The transverse-field Ising model on a polyhedron of 12 triangles and 6 quadrilaterals, at Γ = 4

With Pauli matrices on 14 sites, H = C − Γ Σ Xᵢ and C = Σ J ZᵢZⱼ over 30 bonds:
J = 1 on the path 1–2–…–14, 1–6, 1–9, 2–4, 2–6, 2–9, 3–10, 3–11, 4–14, 5–7, 5–14, 6–9, 7–13, 8–10, 8–13, 11–13, 11–14, 12–14
Bound the lowest energy E₀.

Bounds are rounded outwards (lower ones down, upper ones up), and the values g(b) are rounded down before they are summed. Errors come from the printed bounds.

C is least, −10, in 450 configurations, such as {1,3,4,5,7,8,9,11,12} down, which frustrates 1–9, 2–6, 3–4, 3–11, 4–5, 5–7, 7–8, 8–9, 11–12, 13–14. So −10 − 14×4 = −66 ≤ E₀ ≤ −56, the energy with every X = 1. Give each site half of its bonds' energy, of size at most ½Σ|J|. Xᵢ anticommutes with that, so E₀ ≥ −2×√(4² + 1.5²) − 6×√(4² + 2²) − 6×√(4² + 2.5²) ≥ −63.679. That ignores frustration. Sharing out only 0.65C, and bounding the rest by C's minimum, E₀ ≥ −0.35×10 − 2×√(4² + 0.975²) − 6×√(4² + 1.3²) − 6×√(4² + 1.625²) ≥ −62.875.

No off-diagonal element is positive, so E₀ ≥ min Hψ/ψ over configurations, for any ψ > 0 (Barta). Take ψ = r^(C/2) with r = 0.899. If flipping site i raises C by 2bᵢ, then Hψ/ψ = Σ g(bᵢ) with g(b) = −b/2 − 4×0.899ᵇ, which is at least −4.849 at b = 5, −4.613 at 4, −4.407 at 3, −4.233 at 2, −4.096 at 1, −4 at 0, −3.95 at −1, −3.95 at −2, −4.006 at −3, −4.124 at −4, −4.312 at −5. The worst configuration at 7 of the 19 values of C:
C | configurations | down spins of the worst | Hψ/ψ
−10 | 450 | {1,3,4,5,7,8,9,11,12} | g(4) + 4g(3) + 4g(1) + 5g(0) ≥ −58.625
−8 | 1140 | {1,2,5,8,11} | g(5) + 2g(4) + g(3) + 3g(1) + 4g(0) + 3g(−1) ≥ −58.62
−6 | 1450 | {2,5,8,11} | 2g(5) + 2g(4) + 4g(0) + 6g(−1) ≥ −58.624
2 | 2154 | {1,2,5,8} | 2g(4) + g(3) + 3g(1) + 2g(0) + 2g(−2) + 3g(−3) + g(−5) ≥ −58.151
8 | 792 | {1,3,5} | 2g(4) + g(3) + g(0) + 2g(−1) + 2g(−2) + 4g(−3) + g(−4) + g(−5) ≥ −57.893
14 | 150 | {3,5} | 2g(4) + g(0) + 2g(−2) + 6g(−3) + g(−4) + 2g(−5) ≥ −57.91
30 | 2 | {} | 2g(−3) + 6g(−4) + 6g(−5) ≥ −58.628
The other 12 values of C give at least −58.274, so Barta's bound is E₀ ≥ −58.628.

The eigenvector certifies −57.61350 ≤ E₀ ≤ −57.61349. It has mean X ≈ 0.98, and weight ≈ 0.075 on the 450 minima of C. Optimized Barta and Rayleigh bounds, with sizes counted after symmetry, and errors from that upper end relative to the 1.61349 that it gains below −56:
  log ψ ∝ C (1 parameter): −58.623 (63%) and −57.6042 (0.58%)
  a weight per bond (4 parameters): −58.616 (62%) and −57.6053 (0.51%)
  + ZᵢZⱼ at distance 2 (9 parameters, 0.1 s): −57.768 (9.6%) and −57.61331 (0.011%)
  + all ZᵢZⱼ (13 parameters, 0.1 s): −57.733 (7.4%) and −57.61340 (<0.01%)
  + any function of each bᵢ (19 parameters, 0.2 s): −57.632 (1.1%) and −57.61349 (<0.01%)
Minimizing ⟨H⟩ subject only to ⟨O†O⟩ ≥ 0 needs no enumeration. It gives −57.645 (2.0%; 42 moments) with O spanned by 1 and single Paulis, −57.645 (2.0%; 113 moments) with bond ZZ too and −57.61395 (0.029%; 871 moments, 2 s) with all bond strings.

The two simple lower bounds at other fields, each retuned, with wC shared out among the sites and the rest bounded by C's minimum:
Γ | w | anticommutation ≥ | r | Barta ≥ | E₀ ≤
0.25 | 0.05 | −13.32 | 0.57 | −12.04 | −11.25
1 | 0.15 | −23.23 | 0.747 | −19.97 | −18.51
3 | 0.5 | −49.66 | 0.874 | −45.26 | −44.05
10 | 1 | −143.26 | 0.9542 | −141.29 | −140.70